The best order of 8 unequal inverse-square repellers in a quartic well

8 classical particles move on the x axis: 4 of kind A (charge q = 2, trap energy 0.5x⁴), 2 of kind B (charge q = 3, trap energy 0.75x⁴) and 2 of kind C (charge q = 4, trap energy x⁴). A pair at distance r adds qq′/r². Find the order in the ground state, and enclose its energy E₀.

Bounds, including the cost of other orders, are rounded outwards (lower ones down, upper ones up), and the closest rival's energy down and its slack up. Percentages come from the printed bounds.

In a fixed order each pair energy is convex in x′ − x, so it lies above its tangent at trial positions, a constant force 2qq′/r³. The particles then decouple. With G the net force on one from the others, minimizing qx⁴/4 − Gx gives E ≥ E_trial − Σ [qx⁴/4 − Gx + ¾(G⁴/q)^(1/3)] for that whole order. Take AACBBCAA at −2.617, −1.959, −1.212, −0.385, 0.385, 1.212, 1.959, 2.617. For each later particle, a row gives the distance, the pair energy and the force on that particle.
A₁ | 0.658, 9.23864, 28.081 | 1.405, 4.05263, 5.7689 | 2.232, 1.20438, 1.0792 | 3.002, 0.66578, 0.4436 | 3.829, 0.54566, 0.285 | 4.576, 0.19102, 0.0835 | 5.234, 0.14601, 0.0558
A₂ | 0.747, 14.33669, 38.3847 | 1.574, 2.42182, 3.0773 | 2.344, 1.09203, 0.9318 | 3.171, 0.7956, 0.5018 | 3.918, 0.26057, 0.133 | 4.576, 0.19102, 0.0835
C₃ | 0.827, 17.54568, 42.4321 | 1.597, 4.70513, 5.8925 | 2.424, 2.72304, 2.2467 | 3.171, 0.7956, 0.5018 | 3.829, 0.54566, 0.285
B₄ | 0.77, 15.17963, 39.4276 | 1.597, 4.70513, 5.8925 | 2.344, 1.09203, 0.9318 | 3.002, 0.66578, 0.4436
B₅ | 0.827, 17.54568, 42.4321 | 1.574, 2.42182, 3.0773 | 2.232, 1.20438, 1.0792
C₆ | 0.747, 14.33669, 38.3847 | 1.405, 4.05263, 5.7689
A₇ | 0.658, 9.23864, 28.081
particle | G | qx³ | slack
A₁ | −35.797 | −35.846 | 2.9×10⁻⁵
A₂ | −15.0311 | −15.036 | 5.3×10⁻⁷
C₃ | −7.2045 | −7.1214 | 0.00020
B₄ | −0.1069 | −0.1712 | 0.0017
B₅ | 0.1069 | 0.1712 | 0.0017
C₆ | 7.2045 | 7.1214 | 0.00020
A₇ | 15.0311 | 15.036 | 5.3×10⁻⁷
A₈ | 35.797 | 35.846 | 2.9×10⁻⁵
The rows' pair energies sum to 16.04412 + 19.09773 + 26.31511 + 21.64257 + 21.17188 + 18.38932 + 9.23864, and the trap adds 65.98089. The minimum for AACBBCAA is therefore in [197.8764, 197.8803].

trial for AACBBCAA | lower | upper | gap/E₀
equal spacing 0.7 from −2.45, matched to the equilibrium | 121 | 206 | 43%
equilibrium rounded to 0.1 | 142 | 200 | 29%
equilibrium rounded to 0.01 | 196.4 | 197.9 | 0.76%
equilibrium rounded to 0.001 | 197.8764 | 197.8803 | 0.0020%

The closest rival, AACBACBA, taken at −2.621, −1.964, −1.22, −0.397, 0.288, 1.03, 1.855, 2.597, has the unbalanced forces 0.048, −0.205, 0.291, −0.166, 0.043, −0.111, 0.087, 0.028, so it can't go below its energy less its slack, 198.126 − 0.014 = 198.112. Certifying all 216 orders (up to reflection) at their equilibria, in interval arithmetic, took 0.3 s. The table has the lowest 14 and the highest two.
rank | order | spacings | E, at least
1 | AACBBCAA | 0.66, 0.75, 0.83, 0.77, 0.83, 0.75, 0.66 | 197.8802
2 | AACBACBA | 0.66, 0.74, 0.82, 0.69, 0.74, 0.83, 0.74 | 198.126
3 | AABCBCAA | 0.65, 0.68, 0.82, 0.84, 0.83, 0.75, 0.66 | 198.163
4 | AACABCBA | 0.66, 0.74, 0.74, 0.68, 0.83, 0.83, 0.74 | 198.168
5 | AACACBBA | 0.66, 0.74, 0.74, 0.75, 0.83, 0.76, 0.74 | 198.214
6 | AABCACBA | 0.65, 0.68, 0.82, 0.75, 0.75, 0.83, 0.74 | 198.283
7 | AABBCCAA | 0.65, 0.68, 0.76, 0.84, 0.90, 0.75, 0.66 | 198.320
8 | AACBCABA | 0.66, 0.75, 0.83, 0.83, 0.74, 0.68, 0.74 | 198.408
9 | AACCABBA | 0.66, 0.75, 0.89, 0.75, 0.68, 0.76, 0.74 | 198.426
10 | AACABBCA | 0.66, 0.74, 0.74, 0.68, 0.76, 0.82, 0.81 | 198.468
11 | AACBBACA | 0.66, 0.74, 0.82, 0.76, 0.68, 0.74, 0.81 | 198.536
12 | ABCAACBA | 0.74, 0.82, 0.74, 0.61, 0.74, 0.82, 0.74 | 198.539
13 | AACBABCA | 0.66, 0.74, 0.82, 0.68, 0.68, 0.82, 0.81 | 198.541
14 | AABCCBAA | 0.65, 0.68, 0.83, 0.91, 0.83, 0.68, 0.65 | 198.542
215 | CAAAABBC | 0.73, 0.58, 0.58, 0.58, 0.66, 0.74, 0.83 | 207.42
216 | CBAAAABC | 0.82, 0.65, 0.58, 0.58, 0.58, 0.65, 0.82 | 207.66
The first equilibrium's energy is at most 197.8803. So 197.8802 ≤ E₀ ≤ 197.8803, and the ground state is AACBBCAA. Any inequivalent order costs at least 0.24 more, about 0.12% of E₀.